Lowest level of a polyomino of 16 squares with hard, free and attractive walls

· A · · · ·
B C D E · ·
F G H I J K
L M N O P ·

In the union of these 16 unit squares, a particle has the energy ∫|∇ψ|² + ∮αψ², so that ∂ψ/∂n + αψ = 0 on the boundary. Here α = −2 along the right of A; α = 0 (free, or Neumann) along the left of BFL and the right of K; and α = ∞ (hard, ψ = 0) on every other wall. Bound the lowest eigenvalue λ, in the continuum, and decide its sign. How does λ respond to a change of one wall?

Bounds are rounded outwards (lower ones down, upper ones up). Gaps come from the printed numbers.

Along a straight run of squares, the energy per unit probability is at least the lowest level of an interval with the same length and end coefficients.

direction | runs | length | α at the ends | level ≥
along x | A | 1 | −2, ∞ | −3.668
along x | BCDE | 4 | 0, ∞ | 0.154
along x | FGHIJK | 6 | 0, 0 | 0
along x | LMNOP | 5 | 0, ∞ | 0.098
along y | ACGM | 4 | ∞, ∞ | 0.616
along y | BFL, DHN, EIO | 3 | ∞, ∞ | 1.096
along y | JP | 2 | ∞, ∞ | 2.467
along y | K | 1 | ∞, ∞ | 9.869

No square's two runs are cheaper than A's, so slicing gives λ ≥ −3.052.

From above, try a piecewise bilinear ψ with these corner values:

 ·  0  0  ·  ·  ·  ·
 0  0  0  0  0  ·  ·
16 15 12  7  0  0  0
16 15 12  7  3  0  0
 0  0  0  0  0  0  ·

Summed over A to P, ∫|∇ψ|² = (0 + 1444 + 1116 + 604 + 196 + 6 + 54 + 150 + 204 + 36 + 0 + 1444 + 1116 + 604 + 190 + 36)/6 = 1200 and ∫ψ² = (0 + 2884 + 2196 + 1108 + 196 + 8652 + 6588 + 3324 + 750 + 36 + 0 + 2884 + 2196 + 1108 + 316 + 36)/36 = 1793/2. The integral of ψ² is 0 where α = −2. So λ ≤ 2400/1793 ≤ 1.339.

Hersch's method gives each shared edge its own number p, and adds p∫ψ² over that edge to the energy on one side and −p∫ψ² on the other, which changes nothing in total. Each square then separates into intervals with these Robin coefficients at their ends (α at walls), and λ is at least the lowest square's level. The table gives each interval's two coefficients and its ground state, with rounded constants and coordinates measured within the square, and adds up the exact levels, each rounded down.

square | x ends: ground state | y ends: ground state | level ≥
A | (∞, −2): sinh(1.92x) | (1.1, ∞): sin(2.06(1−y)) | −3.668 + 4.247 = 0.579
B | (0, −1.2): cosh(1.37x) | (0, ∞): cos(πy/2) | −1.869 + 2.467 = 0.598
C | (1.2, 1.5): cos(1.48x − 0.68) | (0.1, −1.1): cosh(1.26y + 0.079) | 2.178 − 1.592 = 0.586
D | (−1.5, 1): cosh(1.53(1−x) + 0.78) | (0.3, ∞): sin(1.74(1−y)) | −2.341 + 3.032 = 0.691
E | (−1, ∞): (1−x) | (−0.7, ∞): sin(0.921(1−y)) | 0.847
F | (0, 0): 1 | (0.8, 0): cos(0.791(1−y)) | 0.625
G | (0, 0.2): cos(0.433x) | (0.8, −0.1): cos(0.707y − 0.85) | 0.187 + 0.499 = 0.686
H | (−0.2, 0.9): cos(0.648x + 0.30) | (0.8, −0.3): sin(0.472y + 0.53) | 0.419 + 0.222 = 0.641
I | (−0.9, 1.7): sinh(0.762(1−x) + 0.48) | (0.7, 0.7): cos(1.12y − 0.56) | −0.581 + 1.250 = 0.669
J | (−1.7, 3): sinh(1.67(1−x) + 0.63) | (0.6, ∞): sin(1.88(1−y)) | −2.775 + 3.533 = 0.758
K | (−3, 0): cosh(3.01(1−x)) | (∞, ∞): sin(πy) | −9.088 + 9.869 = 0.781
L | (0, 0.1): cos(0.311x) | (∞, −0.8): sin(0.759y) | 0.096 + 0.576 = 0.672
M | (−0.1, 0.3): cos(0.399x + 0.25) | (∞, −0.8): sin(0.759y) | 0.159 + 0.576 = 0.735
N | (−0.3, 0.6): sin(0.330(1−x) + 0.50) | (∞, −0.8): sin(0.759y) | 0.109 + 0.576 = 0.685
O | (−0.6, 1.1): sinh(0.371(1−x) + 0.35) | (∞, −0.7): sin(0.921y) | −0.138 + 0.847 = 0.709
P | (−1.1, ∞): sinh(0.553(1−x)) | (∞, −0.6): sin(1.05y) | −0.307 + 1.108 = 0.801

Hence λ ≥ 0.579, set by A. Subdividing tightens this. Each row below uses the optimal p on its grid for the lower bound, and Rayleigh–Ritz with piecewise biquadratic functions for the upper one. The best trial state's kinetic energy is 1.28. Graded parts grow as 1:3:5:… from both ends.

parts per side | numbers p | functions | lower | upper | gap/kinetic energy | time
1 | 22 | 52 | 0.613 | 1.183 | 45% | 8 ms
2 equal | 108 | 234 | 0.937 | 1.172 | 18% | 20 ms
4 graded | 472 | 982 | 1.090 | 1.158 | 5.3% | 50 ms
8 graded | 1968 | 4014 | 1.127 | 1.151 | 1.9% | 0.2 s
16 graded | 8032 | 16222 | 1.1390 | 1.1477 | 0.68% | 1.1 s

The attraction is too weak to pull λ below zero, which the printed certificate is the first to prove.

With a single wall changed, the same two methods give these enclosures of λ, for seven of the twelve walls.

wall | α | lower | upper
right of A | −2 → 0 | 1.171 | 1.176
right of K | 0 → ∞ | 1.135 | 1.149
left of BFL | 0 → ∞ | 1.486 | 1.509
top of DE | ∞ → 0 | 0.6704 | 0.6752
right of E | ∞ → 0 | 1.122 | 1.137
bottom of LMNOP | ∞ → 0 | 0.3671 | 0.3692
left of A | ∞ → 0 | 1.069 | 1.104